Ranking 5 shapes of H₅⁴⁺

Shape I: Sites 1–5 are fixed at (0,2,0), (1,1,1), (2,0,0), (2,2,2) and (3,3,3), in units of 1.8/√3.
Shape II: Sites 1–5 are fixed in the xy plane at (0,2), (1,1), (1,3), (2,0) and (2,4), with x in units of 0.9 and y in units of 0.9√3.
Shape III: Sites 1–5 are fixed at (0,1,0), (0,1,2), (1,1,1), (2,0,1) and (2,2,1), in units of 1.8/√2.
Shape IV: Sites 1–5 are fixed at (0,0,0), (1,1,0), (1,2,1), (2,1,1) and (3,2,1), in units of 1.8/√2.
Shape V: Sites 1–5 are fixed at (0,0,1), (1,1,0), (2,2,1), (3,3,2) and (4,2,3), in units of 1.8/√3.
Each site holds a proton. An electron in ℝ³ has H = −½Δ − Σ Zᵢ/rᵢ in atomic units, Zᵢ being the 5 charges and rᵢ its distances to them. How do I, II, III, IV and V rank by the ground energy E, and by E + U with the nuclear repulsion U?

Bounds are rounded outwards (lower ones down, upper ones up). Differences and the percentage come from the printed bounds.

First, each one's point group, its repulsion, and the upper bound from an atomic orbital exp(−Zᵢrᵢ) on the best site:
I (Cs): U = 4/1.8 + 3/√8.64 + 1/3.6 + 2/√20.52 is in [3.962131, 3.962132]. Site 2 feels the potential 3/1.8 + 1/3.6 ≈ 1.94, and gives E ≤ −2.31.
II (C₂v): U = 4/1.8 + 1/√9.72 + 2/3.6 + 2/√22.68 + 1/√38.88 is in [3.678863, 3.678864]. Site 1 feels the potential 2/1.8 + 2/3.6 ≈ 1.67, and gives E ≤ −2.07.
III (D₂d): U = 4/1.8 + 2/√6.48 + 4/√9.72 is in [4.290897, 4.290898]. Site 3 feels the potential 4/1.8 ≈ 2.22, and gives E ≤ −2.55.
IV (C₁): U = 5/1.8 + 1/√6.48 + 3/√9.72 + 1/√22.68 is in [4.342845, 4.342846]. Site 2 feels the potential 3/1.8 + 1/3.12 ≈ 1.99, and gives E ≤ −2.35.
V (C₂): U = 4/1.8 + 2/√8.64 + 1/3.6 + 2/√20.52 + 1/√25.92 is in [3.818343, 3.818344]. Site 3 feels the potential 2/1.8 + 2/2.94 ≈ 1.79, and gives E ≤ −2.19.

By Lieb's monotonicity theorem, E can't fall if none of the 10 distances shrinks.
E(IV) ≤ E(II): sending IV's sites 1–5 to II's 4, 2, 1, 3, 5 stretches R₁₃ from 3.12 to 3.6, R₁₄ from 3.12 to 4.76, R₁₅ from 4.76 to 6.24, R₂₄ from 1.8 to 3.12, R₂₅ from 3.12 to 4.76 and R₃₅ from 2.55 to 3.6.

Write E = −k²/2. Relative to −½Δ + k²/2, each k/rᵢ has the eigenvalue 1/n on the nth shell of Sturmians (hydrogen orbitals with exponent k) about its site. Raising these to 1/(N+1) past shell N can only strengthen the attraction, and dropping them only weaken it, so finite matrices enclose E (Birman–Schwinger). The table has these enclosures, and how many of the 10 pairs they order.
N | I | II | III | IV | V | by E | by E+U | time
2 | [−3.02, −1.65] | [−2.98, −1.49] | [−3.07, −1.81] | [−3.11, −1.85] | [−2.99, −1.54] | 0 | 0 | 80 ms
4 | [−2.55, −2.31] | [−2.40, −2.04] | [−2.71, −2.60] | [−2.72, −2.53] | [−2.43, −2.13] | 5 | 0 | 0.1 s
6 | [−2.501, −2.452] | [−2.318, −2.233] | [−2.689, −2.664] | [−2.687, −2.653] | [−2.371, −2.309] | 8 | 9 | 0.3 s
9 | [−2.491, −2.477] | [−2.301, −2.281] | [−2.6820, −2.6733] | [−2.679, −2.668] | [−2.358, −2.341] | 9 | 9 | 2.1 s

N = 9 leaves open III/IV in E, and I/V in E + U. The ground state is invariant under its point group, and the same shells give a floor ρ under the second invariant level. So an invariant Gaussian trial function with variance σ² has Temple's E ≥ ⟨H⟩ − σ²/(ρ − ⟨H⟩).
I: 359 functions (13 s) give E ≤ ⟨H⟩ ≤ −2.485911 and σ² ≤ 4.56×10⁻⁵; with ρ = −2.05, E(I) ≥ −2.485911 − 4.56×10⁻⁵/0.435911 ≥ −2.48602.
III: 123 functions (5.5 s) give E ≤ ⟨H⟩ ≤ −2.6788221 and σ² ≤ 2.92×10⁻⁵; with ρ = −1.53, E(III) ≥ −2.6788221 − 2.92×10⁻⁵/1.1488221 ≥ −2.678848.
IV: 565 functions (18 s) give E ≤ ⟨H⟩ ≤ −2.6748706 and σ² ≤ 3.81×10⁻⁵; with ρ = −2.13, E(IV) ≥ −2.6748706 − 3.81×10⁻⁵/0.5448706 ≥ −2.674941.
V: 295 functions (10 s) give E ≤ ⟨H⟩ ≤ −2.3516607 and σ² ≤ 4.00×10⁻⁵; with ρ = −1.75, E(V) ≥ −2.3516607 − 4.00×10⁻⁵/0.6016607 ≥ −2.351728.

With the best bounds above, the differences in E are IV − III in [0.003881, 0.003978], I − IV in [0.18885, 0.18903], V − I in [0.13418, 0.13436] and II − V in [0.050, 0.071]. So III < IV < I < V < II. The widest enclosure is 5.3% of the least difference between III and II, 0.3778221. Despite a smaller U, III binds the electron better than IV. The differences in E + U are V − II in [0.068, 0.089], I − V in [0.00942, 0.00961], III − I in [0.13582, 0.13597] and IV − III in [0.055828, 0.055927]. So II < V < I < III < IV.